Three proposed lower bounds for masses 2, 1 and ∞ and charges −1, −3/4 and 8

In the 3D continuum (ħ = 1), three particles with masses 2, 1 and ∞ and charges −1, −3/4 and 8 have
H = p₁²/4 + p₂²/2 + 3/(4r₁₂) − 8/r₁₃ − 6/r₂₃.
E is the bottom of the spectrum, with particle 3 fixed.
Test these claims.
(a) In the bare ground state ⟨r₁₂⟩ ≤ 0.2711, so Cauchy–Schwarz bounds 3/(4r₁₂) by (3/4)/0.2711 times its projector, and E ≥ −82 + (3/4)/0.2711.
(b) The state exp(−16r₁₃ − 6r₂₃) minimizes the rest of H, and any change to it costs energy, so adding its repulsion gives E ≥ −82 + (3/4)·5.229.
(c) In exp(−16r₁₃ − 6r₂₃), H has a mean of −78.0781 and a variance of 11.97. Free particles have energy 0, so by Temple's inequality E ≥ −78.0781 − 11.97/78.0781.

Final and intermediate bounds are rounded outwards (lower ones down, upper ones up) unless marked otherwise, with their coefficients rounded in the safe direction, a claim's repulsion down and a claim's variance up. Gaps come from the printed bounds.

1. A trial state. Any state's mean energy bounds E from above. Put r₁₂ = x + y, r₁₃ = x + z, r₂₃ = y + z, with volume r₁₂r₁₃r₂₃ dx dy dz. For the weight exp(−αx − βy − γz), let Π = αβγ. In units of 1/Π³, the overlap (the integral of 1) is 2(α + β + γ)(αβ + αγ + βγ) − 4Π, and the integral of 1/r₁₂ is 2α²β² + (α + β + γ)Π. By parts, ψ = e^(−F) has ⟨p²⟩ = ⟨∇²F⟩/2. Take ψ = exp(−3r₁₃/2 − r₂₃/2).
ψ² has (α, β, γ) = (3, 1, 4), Π = 12 and overlap 2·8·19 − 4·12 = 256. 1/r₁₂ gives 2·3² + 96 = 114, 1/r₁₃ gives 2·12² + 96 = 384 and 1/r₂₃ gives 2·4² + 96 = 128.
Then p₁² gives (3/2)·384 = 576 and p₂² gives (1/2)·128 = 64. The kinetic energy is (1/4)·576 + (1/2)·64 = 176 and the net attraction is −(3/4)·114 + 8·384 + 6·128 = 7509/2.
Multiplying the exponents by λ gives ⟨H⟩ ≤ 0.6875λ² − 14.6660λ. At λ ≈ 10.67, E ≤ −14.6660²/(4·0.6875) ≤ −78.215.

2. A bound that holds. Without 3/(4r₁₂) the ground state is exp(−16r₁₃ − 6r₂₃), at −64 − 18 = −82, and the next level is 27/2 higher. The bare ground state has ⟨r₁₂⟩ = 3/32 + 3/12 − (3·16² + 7·16·6 + 3·6²)/(2·22³) ≤ 0.2711, so by Cauchy–Schwarz 3/(4r₁₂) is at least (3/4)/0.2711 times its projector. That lifts this one state and leaves the next level where it is.
E ≥ −82 + min((3/4)/0.2711, 27/2) ≥ −79.234.

3. The claims.
(a) comes to −79.234 (rounded down), and is sound. States orthogonal to the bare one get no repulsion from the projector, and start 27/2 higher, which is at least (3/4)/0.2711 ≈ 2.767.
(b) comes to −78.079 (rounded down), and is false: the trial state lies at least 0.136 below it. A small change costs only at second order, and lowers the repulsion at first order. First-order perturbation theory is an upper bound.
(c) comes to about −78.231, which the bounds here don't decide, though a numerical estimate of E, −78.245 (uncertified), is below it. The argument fails. Temple needs the rest of the spectrum to lie above 0, but a continuum already starts at −64.

Result: −79.234 ≤ E ≤ −78.215. Relative to the trial state's total binding, 78.215, the gaps are 1.3% (Bazley) and 1.3% (claim (a)).